Lowest level of a quantum-well structure with 250 meV barriers

In this cross-section the outer rectangles reach to infinity. The inner columns are 3 and 3 nm wide, and the inner row is 3 nm high.

  1    2   [3]   4
  5   [6]  [7]   8
  9  [10]  11   12

Brackets mark the well material, with V = 0 and effective mass m = 0.067. Elsewhere V = 250 meV and m = 0.092. Bound the lowest level E of −∇·c∇ + V in the plane, where c = (38.1/m) meV·nm², and its binding energy below the continuum of the quantum wells. Then bound the probabilities of some well-occupied rectangles.

Bounds, including those on the binding energy and probabilities, are rounded outwards (lower ones down, upper ones up). Gaps, binding energies and the probabilities' ranges come from the printed bounds.

In meV and nm, c = 568.7 in the well and 414.1 outside. Motion along any one column or row costs at least that line's one-dimensional lowest level ε.

line | well widths | ε ≥
column 1, 5, 9 | no well | 250
column 2, 6, 10 | unbounded | 0
column 3, 7, 11 | unbounded | 0
column 4, 8, 12 | no well | 250
row 1, 2, 3, 4 | 3 nm | 125.4
row 5, 6, 7, 8 | 6 nm | 61
row 9, 10, 11, 12 | 3 nm | 125.4

The outermost lines put the continuum's edge between 125.471 and 125.472. With ε as the potential along the other axis, and the smaller c throughout, the adiabatic bound is E ≥ 54.2 by columns and 109.7 by rows. Hard walls around a 3 nm strip give E ≤ 568.7×π²/9 ≤ 623.7, too high to show binding.

Hersch's method gives each shared border its own number p, and adds p∫ψ² over that border to the energy on one side and −p∫ψ² on the other, which changes nothing in total. Each rectangle then separates into intervals with these Robin coefficients at their ends (c∂ψ/∂n + pψ = 0), and E is at least the lowest rectangle's level. The table gives each interval's two coefficients and its ground state, with rounded constants and coordinates measured within the rectangle, and adds up the exact levels, each rounded down.

rectangle | x ends: ground state | y ends: ground state | level ≥
1 | (open, −180): exp(0.435x) | (−150, open): exp(−0.362y) | 250 − 78.3 − 54.4 = 117.3
2 | (180, −200): cosh(0.486x + 1.4) | (−125, open): exp(−0.302y) | 250 − 97.8 − 37.8 = 114.4
3 | (200, 235): cos(0.461x − 0.65) | (−60, open): exp(−0.106y) | 120.8 − 6.4 = 114.4
4 | (−235, open): exp(−0.567x) | (−30, open): exp(−0.0724y) | 250 − 133.4 − 2.2 = 114.4
5 | (open, −275): exp(0.664x) | (30, 150): cos(0.341y − 0.21) | 250 − 182.7 + 48.2 = 115.5
6 | (275, 0): cos(0.326(3−x)) | (60, 125): cos(0.313y − 0.33) | 60.4 + 55.6 = 116.0
7 | (0, 275): cos(0.326x) | (125, 60): cos(0.313y − 0.61) | 60.4 + 55.6 = 116.0
8 | (−275, open): exp(−0.664x) | (150, 30): cos(0.341y − 0.82) | 250 − 182.7 + 48.2 = 115.5
9 | (open, −235): exp(0.567x) | (open, −30): exp(0.0724y) | 250 − 133.4 − 2.2 = 114.4
10 | (235, 200): cos(0.461x − 0.73) | (open, −60): exp(0.106y) | 120.8 − 6.4 = 114.4
11 | (−200, 180): cosh(0.486(3−x) + 1.4) | (open, −125): exp(0.302y) | 250 − 97.8 − 37.8 = 114.4
12 | (−180, open): exp(−0.435x) | (open, −150): exp(0.362y) | 250 − 78.3 − 54.4 = 117.3

Hence E ≥ 114.4, set by rectangles 2, 3, 4, 9, 10 and 11. Subdividing tightens this. Each row below uses the optimal p on its grid for the lower bound, and Rayleigh–Ritz with piecewise biquadratic functions for the upper one. Those end in exponential tails.

parts per inner side | per open side | numbers p | lower | upper | gap/binding | time
1 | 1 | 17 | 114.9 | 124.4 | 134% | 7 ms
2 | 2 | 82 | 117.7 | 118.8 | 16% | 20 ms
4 | 4 | 356 | 118.19 | 118.42 | 3.2% | 40 ms
8 | 8 | 1480 | 118.332 | 118.390 | 0.82% | 0.1 s
16 | 17 | 6484 | 118.372 | 118.387 | 0.21% | 0.9 s

It binds by 7.084 to 7.100 meV (the table divides by the first), where the adiabatic bound allows 15.8 and the certificate 11.1.

Add a potential ±v where the ground state has probability P. As a trial state it gives E(±v) ≤ E ± vP, so with E ≤ 118.387, Hersch's lower bounds on E(+v) and E(−v) confine P.

place | v | E(+v) ≥ | E(−v) ≥ | proved range of P | best trial state
3 | 2 | 118.777 | 117.852 | 19.5% to 26.8% | 23.1%
6 | 5 | 119.010 | 117.619 | 12.4% to 15.4% | 13.9%
2 | 5 | 118.654 | 117.996 | 5.3% to 7.9% | 6.6%
4 | 5 | 118.537 | 118.113 | 3.0% to 5.5% | 4.2%
the barrier | 5 | 119.622 | 117.023 | 24.7% to 27.3% | 26.0%